A lower bound on the ³P energy of Ba⁴⁸⁺ from three moments of the distance between electrons

In Ba⁴⁸⁺, N = 8 electrons move around a fixed nucleus of charge Z = 56. In atomic units their nonrelativistic Hamiltonian is H = Σ h_i + Σ 1/r_ij, with h = −½∇² − Z/r and the second sum over the 28 pairs. We bound E, the lowest energy with total spin S = 1, orbital angular momentum L = 1 and even parity, in the continuum and not just in a basis set. H conserves those and the z components of S and L, so we fix them all. States and levels of H always mean those of this sector. Working is shown rounded, but the final bounds have been verified in interval arithmetic from the exact integrals. Bounds on E are rounded outwards, and the windows between them come from the printed numbers. Some other working uses unrounded values, so its last digits may not match, and a number printed as zero may only be small.

Shells and pairs
The levels of h are −Z²/2n², which is −1568 for the K shell (1s) and −392 for the L shell (2s and 2p). Call everything orthogonal to them external, or X. There h ≥ −Z²/18 = −174.2. The lowest occupation of the shells is K²L⁶, with a one-electron energy of −(7/4)Z² = −5488. Its only ³P term comes from the configuration 1s² 2s² 2p⁴.

The mean of any function of r₁₂ in a pair state is a combination of the direct and exchange radial integrals F^k and G^k of its k-th Legendre component. For Z = 1 these are:
integral | r₁₂ | 1/r₁₂ | 1/r₁₂²
F⁰(1s,1s) | 35/16 | 5/8 | 2/3
F⁰(1s,2s) | 1007/162 | 17/81 | 0.09007
G⁰(1s,2s) | −896/19683 | 16/729 | 512/10935
F⁰(1s,2p) | 2549/486 | 59/243 | 0.08833
G¹(1s,2p) | −896/2187 | 112/2187 | 256/3645
F⁰(2s,2s) | 2167/256 | 77/512 | 4/105
F⁰(2s,2p) | 2001/256 | 83/512 | 17/420
G¹(2s,2p) | −837/256 | 45/512 | 3/56
F⁰(2p,2p) | 1815/256 | 93/512 | 11/210
F²(2p,2p) | −165/256 | 45/512 | 2/21

They scale as 1/Z, Z and Z². Here are the pair states at Z = 56, with the mean number of pairs that the ³P term has in each.
pair | number | integrals | ⟨r₁₂⟩ | ⟨1/r₁₂⟩ | ⟨1/r₁₂²⟩
1s² ¹S | 1 | F⁰ | 0.03906 | 35.00 | 2091
1s2s ¹S | 1 | F⁰ + G⁰ | 0.1102 | 12.98 | 429.3
1s2s ³S | 3 | F⁰ − G⁰ | 0.1118 | 10.52 | 135.6
1s2p ¹P° | 2 | F⁰ + (1/3)G¹ | 0.09122 | 14.55 | 350.4
1s2p ³P° | 6 | F⁰ − (1/3)G¹ | 0.09610 | 12.64 | 203.6
2s² ¹S | 1 | F⁰ | 0.1512 | 8.422 | 119.5
2s2p ¹P° | 2 | F⁰ + (1/3)G¹ | 0.1201 | 10.72 | 182.9
2s2p ³P° | 6 | F⁰ − (1/3)G¹ | 0.1590 | 7.438 | 70.93
2p² ¹S | 1/3 | F⁰ + (2/5)F² | 0.1220 | 12.14 | 283.7
2p² ³P | 4 | F⁰ − (1/5)F² | 0.1289 | 9.188 | 104.5
2p² ¹D | 5/3 | F⁰ + (1/25)F² | 0.1261 | 10.37 | 176.2
The pairs 2s² ¹S and 2p² ¹S have the same symmetry. The element between them, −G¹(2s,2p)/√3, is 0.03371 for r₁₂ and −2.842 for 1/r₁₂.

The upper bound
Summed over the pairs, the repulsion is 35.00 + 12.98 + 3·10.52 + 2·14.55 + 6·12.64 + 8.422 + 2·10.72 + 6·7.438 + (1/3)·12.14 + 4·9.188 + (5/3)·10.37 = 317.1, so the hydrogenic state has the energy −5170.9. With Z − q in place of Z in its orbitals, it has −(7/4)(Z² − q²) + 5.662(Z − q). That is least at q = 1.62, and gives E ≤ −5175.5. Hydrogenic orbitals with the separate charges 55.6 for 1s, 54.1 for 2s and 52.8 for 2p, made orthogonal in order of n, give E ≤ −5178.0.

A first lower bound
Bazley's inequality says that 1/r₁₂ ≥ Π(Π r₁₂ Π)⁻¹Π for any projector Π on pair states. For each pair we may choose Π according to where the other electrons are, since that commutes with everything that acts on the pair. Take Π to project on the KK, KL or LL pair states, whichever makes the number of K electrons 2. The resulting Hamiltonian conserves the occupation of the shells. With two K electrons, each pair within the K and L shells keeps a repulsion of 1/⟨r₁₂⟩. The exception is 2s² ¹S with 2p² ¹S, whose 2 × 2 matrix has to be inverted. That gives them 7.050 and 8.735, with −1.948 between them. All other pairs keep nothing.

In K²L⁶ the repulsion kept is 25.60 + 9.075 + 3·8.943 + 2·10.96 + 6·10.41 + 7.050 + 2·8.325 + 6·6.288 + (1/3)·8.735 + 4·7.758 + (5/3)·7.927 = 254.4, which gives an energy of −5233.6. In K²L⁵X, the K and L electrons must have spin 1/2 or 3/2. Of such terms, 1s² 2s² 2p³ ⁴S° keeps the least repulsion, 25.60 + 9.075 + 3·8.943 + (3/2)·10.96 + (9/2)·10.41 + 7.050 + (3/2)·8.325 + (9/2)·6.288 + 3·7.758 = 195.9. In the same way, each other occupation that occurs in the sector has a floor under its energy.
occupation | one-electron energy ≥ | lowest term | repulsion kept | floor
K²L⁵X | −5270.2 | 1s² 2s² 2p³ ⁴S° | 195.9 | −5074.3
K²L⁴X² | −5052.4 | 1s² 2s² 2p² with 1s² 2p⁴ ³P | 145.6 | −4906.9
KL⁶X | −4094.2 | – | 0 | −4094.2
KL⁵X² | −3876.4 | – | 0 | −3876.4
L⁷X | −2918.2 | – | 0 | −2918.2
L⁶X² | −2700.4 | – | 0 | −2700.4
Of the remaining occupations that symmetry doesn't rule out, K²L³X³ has the lowest floor, −4731.7.
Every floor is higher, so E ≥ −5233.6.

Spending the spare energy
The other occupations have energy to spare, and we can trade it for more repulsion in the lowest one. Write V = 1/r₁₂, W = Π(Π r₁₂ Π)⁻¹Π and Q = 1 − Π. Bazley's inequality loses Δ = ΠVΠ − W. For any operator Y, expanding (1 − r₁₂Y)†V(1 − r₁₂Y) ≥ 0 gives V ≥ Y + Y† − Y†r₁₂Y. With Y = (1 − τ)W + τVΠ, that is V ≥ ΠVΠ − (1 − τ)²Δ + τ(QVΠ + ΠVQ). The last term takes the pair out of Π, and we remove it by completing a square with any κ > 0:
V ≥ ΠVΠ − (1 − τ)²Δ − τ²σ²/κ − κQ, where σ² = ΠV²Π − (ΠVΠ)².
The best τ is Δκ/(Δκ + σ²), which recovers τΔ. In return, a pair that is outside Π now attracts with strength κ. We use this only where the other electrons' shells are those of K²L⁶ less a pair in Π, with its own κ and τ for KK, KL and LL pairs, and keep Bazley's inequality elsewhere.

For example, 1s2p ³P° has Δ = 12.64 − 1/0.09610 = 2.23 and σ² = 203.6 − 12.64² = 43.8. For small κ a class of pairs recovers about κΔ²/σ². Summed over the pairs:
pairs | Δ | σ² | Δ²/σ²
KK | 9.40 | 866 | 0.10
KL | 29.2 | 875 | 0.98
LL | 24.0 | 508 | 1.1

Each other occupation pays for every pair whose removal leaves the same shells as removing a pair from K²L⁶. Its spare energy, the height of its floor above −5233.6, has to cover both that payment and the gain in the bound.
occupation | spare energy | payment
K²L⁵X | 159.2 | 2κ_KL + 5κ_LL
K²L⁴X² | 326.7 | κ_LL
KL⁶X | 1139 | κ_KK + 6κ_KL
KL⁵X² | 1357 | κ_KL
L⁷X | 2315 | 7κ_KK
L⁶X² | 2533 | κ_KK

The occupation with the least to spare for each payment is K²L⁵X. A unit of its spare energy buys at first 0.98/2 = 0.49 from KL pairs or 1.1/5 = 0.23 from LL pairs. It pays nothing for KK pairs, so only the other occupations limit κ_KK. We optimize the prices in several forms, to two digits, and note which occupation has the least left over.
form | κ_KK | κ_KL | κ_LL | least left over | gain
all equal | 19 | 19 | 19 | K²L⁵X | 24.3
only KK pairs | 320 | 0 | 0 | L⁷X | 7.3
only KK and KL pairs | 320 | 65 | 0 | K²L⁵X | 27.3
only KK and LL pairs | 320 | 0 | 27 | K²L⁵X | 20.7
all free | 320 | 36 | 11 | K²L⁵X | 31.5

The proof
KK pairs: σ²/κ is 866/320 = 2.71, so take τ = 0.78 ≈ 9.40/(9.40 + 2.71). The loss is 0.22²·9.40 + 0.78²·2.71 = 2.10.
KL pairs: σ²/κ is 875/36 = 24.3, so take τ = 0.55 ≈ 29.2/(29.2 + 24.3). The loss is 0.45²·29.2 + 0.55²·24.3 = 13.3.
LL pairs: σ²/κ is 508/11 = 46.2, so take τ = 0.34 ≈ 24.0/(24.0 + 46.2). The loss is 0.66²·24.0 + 0.34²·46.2 = 15.8.
So K²L⁶ keeps a repulsion of 317.1 − 31.2 = 285.9, for an energy of −5202.1. After paying, the lowest other floors are −5074.3 − 2·36 − 5·11 = −5201.3 for K²L⁵X, −2918.2 − 7·320 = −5158.2 for L⁷X and −4906.9 − 11 = −4917.9 for K²L⁴X².

Result
−5202.1 ≤ E ≤ −5178.0. The window of 24.1 is 7.6% of the hydrogenic state's repulsion, where Bazley's inequality alone left 55.6.